Effective mass along ∇y from the ground state's density, in an orthorhombic lattice with space group Pmma

In the infinite continuum, H = −∇² + (∇²√ρ)/√ρ has ground state √ρ, where

ρ = 1 + 0.35 C₁ − 0.25 C₂ − 0.35 C₃
C₁ = cos y
C₂ = sin x sin z
C₃ = cos y cos z

The coordinates are the phases of the reciprocal basis vectors, in which ∇² = ∂x² + 1.5∂y² + 2∂z². For small k along ∇y the lowest band is φ|k|². Bound φ = m/m*, which is also a mean-field condensate's superfluid fraction at this density.

Bounds are rounded outwards (lower ones down, upper ones up). Percentages come from the printed numbers.

For periodic u, the state √ρ exp(iκ(y + u)) has energy κ²J, where J = ⟨ρ|∇(y + u)|²⟩ is a mean over the cell. The best u is exact to order κ², so φ = min J/1.5. Subdividing the cell proves 0.21 ≤ ρ ≤ 1.79, so φ ≥ 0.21. By Cauchy–Schwarz, any conserved current also gives a lower bound. A uniform one gives φ ≥ 1/⟨1/ρ⟩ ≥ 0.86, and straight streamlines (Leggett) the mean of each line's harmonic mean, φ ≥ 0.89. At fixed y, ρ averages to 1 + 0.35 cos y, so the best u(y) gives the harmonic mean of that, φ ≤ 0.937.

Any u has a residual r = ∇·ρ∇(y + u), and correcting it would lower J by exactly ⟨r (−∇·ρ∇)⁻¹ r⟩. Replacing ρ there by its extremes puts the minimum between J − R/0.21 and J − R/1.79, where R = ⟨r (−∇²)⁻¹ r⟩. These seven waves are needed, with −∇²f = tf:

wave | t | mean square
f₁ = sin y | 1.5 | 1/2
f₂ = sin y cos z | 3.5 | 1/4
f₃ = sin x sin y sin z | 4.5 | 1/8
f₄ = sin 2y | 6 | 1/2
f₅ = sin 2y cos z | 8 | 1/4
f₆ = sin x sin y sin 2z | 10.5 | 1/8
f₇ = sin 2y cos 2z | 14 | 1/4

∇y·∇C₁ = −1.5 f₁, ∇y·∇C₂ = 0 and ∇y·∇C₃ = −1.5 f₂. So u = 0 has r = −0.525 f₁ + 0.525 f₂ and R = 0.525²×(1/2)/1.5 + 0.525²×(1/4)/3.5 ≈ 0.1116, giving 0.645 ≤ φ ≤ 0.959, which gains nothing from below. Next vary u in f₁ and f₂.

−∇·(C₁∇f₁) = (3/2) f₄
−∇·(C₂∇f₁) = (3/2) f₃
−∇·(C₃∇f₁) = (3/2) f₅
−∇·(C₁∇f₂) = (5/2) f₅
−∇·(C₂∇f₂) = (11/4) f₆
−∇·(C₃∇f₂) = (3/4) f₄ + (7/4) f₇

With coefficients c₁ and c₂, J = 1.5 + 0.525 c₁ − 0.2625 c₂ + 0.75 c₁² + 0.875 c₂². Near its minimum, u = −0.35 f₁ + 0.15 f₂ has J ≈ 1.3884 and
r = −0.13125 f₃ + 0.223125 f₄ − 0.315 f₅ + 0.103125 f₆ + 0.091875 f₇.
Then R ≈ 0.00801 (its largest parts being 52% from f₄, 39% from f₅ and 6.0% from f₃), so 0.900 ≤ φ ≤ 0.923. The best u has the symmetry of ∇y·∇ρ, and all such waves up to a cutoff give:

symmetrized waves in u | J/1.5 ≤ | φ ≥ | φ ≤ | width/(1 − φ) | time
2 with t ≤ 3.5 | 0.926 | 0.900 | 0.923 | 28% | 15 ms
5 with t ≤ 6 | 0.923 | 0.909 | 0.921 | 15% | 1 ms
11 with t ≤ 10.5 | 0.9199 | 0.9166 | 0.9195 | 3.6% | 1 ms
27 with t ≤ 19.5 | 0.91910 | 0.91849 | 0.91903 | 0.67% | 1 ms
60 with t ≤ 34.5 | 0.918927 | 0.918861 | 0.918919 | 0.072% | 5 ms
132 with t ≤ 57.5 | 0.9189074 | 0.9189029 | 0.9189069 | 0.0049% | 12 ms
291 with t ≤ 99 | 0.91890601 | 0.91890582 | 0.91890599 | 0.00021% | 52 ms

So 1.08825060 ≤ m*/m ≤ 1.08825081. Second order in ρ − 1 gives 1 − 0.1116/1.5, which is provably too high, by about 8.3% of 1 − φ. Along ∇x, φ lies in [0.9944, 0.9945], so that direction is lighter. Along ∇z, φ lies in [0.9692, 0.9693], so that direction is lighter.

Changing the modulation gives:

ρ | second order | certified φ
1 + 0.175 C₁ − 0.125 C₂ − 0.175 C₃ | 0.9814 | [0.9810, 0.9811]
1 − 0.25 C₂ − 0.35 C₃ | 0.9869 | [0.9865, 0.9866]
1 + 0.35 C₁ − 0.35 C₃ | 0.9256 | [0.9195, 0.9196]
1 + 0.35 C₁ − 0.25 C₂ | 0.9388 | [0.9363, 0.9364]